Classical spins with pseudo-dipolar, Kitaev and off-diagonal terms on the diamond lattice, with J₁, P₁, K₂ and Γ₂

The infinite diamond lattice has sites (0,0,0), (1,1,1), repeated with periods (2,2,0), (2,0,2) and (0,2,2), with metric R² = x² + y² + z². Each site has a classical unit vector S in three dimensions, and each pair of class 1 has the energy J₁ S·S′ + P₁(n·S)(n·S′) and each pair of class 2 has the energy K₂ S_γS′_γ − Γ₂ n_αn_β(S_αS′_β + S_βS′_α). For the separation (x, y, z) from S to S′, n is the shortest integer vector along it, γ is the axis on which n vanishes, and α, β are the axes on which n is not zero.

class | R² | example | pairs per site
1 | 3 | (0,0,0) to (1,1,1) | 2
2 | 8 | (0,0,0) to (2,2,0) | 6

Bound the ground-state energy per site, E₀, for (J₁, P₁, K₂, Γ₂) = (−2, −3, 1, 3), (−4, −3, 2, −2), (4, −3, −3, −1) and (3, 1, −3, 2).

Decimal bounds are rounded outwards (lower ones down, upper ones up). Gaps come from the printed bounds.

The Luttinger–Tisza method relaxes |S| = 1 on every site to ⟨|S|²⟩ = 1 on average. The energy is then a quadratic form in Fourier modes, so E₀ ≥ min λ(k), where λ is the lowest eigenvalue of Λ = ½ Σ M e^(ik·r), summed over the separations r from one sublattice to another, with M the matrix of a bond S·MS′. Here k·r = ux + vy + wz, and the sublattices are those of (0,0,0) and (1,1,1). The nonzero upper entries are
Λ(1x,1x) = Λ(2x,2x) = 2K₂ cos 2v cos 2w
Λ(1x,1y) = Λ(2x,2y) = 2Γ₂ sin 2u sin 2v
Λ(1x,1z) = Λ(2x,2z) = 2Γ₂ sin 2u sin 2w
Λ(1x,2x) = Λ(1y,2y) = Λ(1z,2z) = 2J₁(cos u cos v cos w − i sin u sin v sin w) + 2P₁(cos u cos v cos w − i sin u sin v sin w)
Λ(1x,2y) = Λ(1y,2x) = 2P₁(i cos u cos v sin w − sin u sin v cos w)
Λ(1x,2z) = Λ(1z,2x) = 2P₁(i cos u sin v cos w − sin u cos v sin w)
Λ(1y,1y) = Λ(2y,2y) = 2K₂ cos 2u cos 2w
Λ(1y,1z) = Λ(2y,2z) = 2Γ₂ sin 2v sin 2w
Λ(1y,2z) = Λ(1z,2y) = −2P₁(cos u sin v sin w − i sin u cos v cos w)
Λ(1z,1z) = Λ(2z,2z) = 2K₂ cos 2u cos 2v

Symmetric points of the zone, with some exact eigenvalues, are:
k₁ = (0°, 0°, 0°): 2K₂ − 2J₁ − 2P₁ (×3), 2J₁ + 2P₁ + 2K₂ (×3)
k₂ = (90°, 0°, 0°): −2P₁ − 2K₂ (×2), 2P₁ − 2K₂ (×2), 2K₂ (×2)
k₃ = (90°, 45°, 0°): 0 (×2), and four more
k₄ = (45°, 45°, 45°): −J₁ − 2P₁ − 2Γ₂ (×2), J₁ + 2P₁ − 2Γ₂ (×2), J₁ − P₁ + 4Γ₂, P₁ + 4Γ₂ − J₁

For (−2, −3, 1, 3), the largest singular value of M is 11 in class 1 and 3 in class 2, so term by term E₀ ≥ −2·11 − 6·3 = −40.
In floating point, λ = −8, −8, −7.0828, −14 at the symmetric points. The least found is −14, at k₄. A grid of N steps along each reciprocal period misses at most B(2π/N)²/8, where B sums bounds on Λ's second derivatives in those phases. With B = 267/8, the grids N = 8, 64, 512 (refined only where needed, in interval arithmetic) each have the least λ = −14, and so prove E₀ ≥ −16.6, −14.041, −14.0007, in 30 s.
Collinear spins with periods (2,0,2), (0,2,2), (2,2,−4), pointing along [1,−1,0] at (0,0,0), (1,1,1); [−1,1,0] at (4,0,0), (5,1,1), have energies per site, coupling by coupling, of (−2, −6, 0, −6) and E = −14. So −14.0007 ≤ E₀ ≤ −14. Relative to the size of the upper bound, the gaps were 186% (terms) and 0.0050% (Luttinger–Tisza, all from the grid and rounding).

For (−4, −3, 2, −2), the largest singular value of M is 13 in class 1 and 2 in class 2, so term by term E₀ ≥ −2·13 − 6·2 = −38.
Here λ = −10, −10, −8.3246, −9 at the symmetric points. The least found is −12.1240, at k = (27.4°, 27.4°, 27.4°). With B = 261/8, the grids N = 8, 64, 8192 have the least λ = −11.9247, −12.1201, −12.1240, and so prove E₀ ≥ −14.5, −12.160, −12.1241, in 3 s. The eigenvector there is linearly polarized.
Coplanar spins, optimized in the 8-site cell with periods (2,2,0), (2,−2,0), (0,0,8) (directions not listed), have energies (−5.1996, −5.5707, 0, 0) and E ≤ −10.7703. So −12.1241 ≤ E₀ ≤ −10.7703. The gaps were 253% (terms) and 13% (Luttinger–Tisza).

For (4, −3, −3, −1), the largest singular value of M is 5 in class 1 and 3 in class 2, so term by term E₀ ≥ −2·5 − 6·3 = −28.
Here λ = −8, −6, −3.7082, −11 at the symmetric points. The least found is −11, at k₄. With B = 183/8, the grids N = 8, 64, 8192 each have the least λ = −11, and so prove E₀ ≥ −12.8, −11.028, −11.0001, in 2 s.
Collinear spins with periods (2,0,2), (0,2,2), (2,2,−4), pointing along [1,1,−1] at (0,0,0), (5,1,1); [−1,−1,1] at (1,1,1), (4,0,0), have energies (−4, −3, 0, −4) and E = −11. So −11.0001 ≤ E₀ ≤ −11. The gaps were 155% (terms) and 0.00091% (Luttinger–Tisza, all from the grid and rounding).

For (3, 1, −3, 2), the largest singular value of M is 6 in class 1 and 3 in class 2, so term by term E₀ ≥ −2·6 − 6·3 = −30.
Here λ = −14, −6, −0.6056, −9 at the symmetric points. The least found is −14, at k₁. With B = 111/4, the grids N = 8, 64, 8192 each have the least λ = −14, and so prove E₀ ≥ −16.2, −14.034, −14.0001, in 1 s.
Collinear spins with periods (2,2,0), (2,0,2), (0,2,2), pointing along [0,1,0] at (0,0,0); [0,−1,0] at (1,1,1), have energies (−6, −2, −6, 0) and E = −14. So −14.0001 ≤ E₀ ≤ −14. The gaps were 114% (terms) and 0.00071% (Luttinger–Tisza, all from the grid and rounding).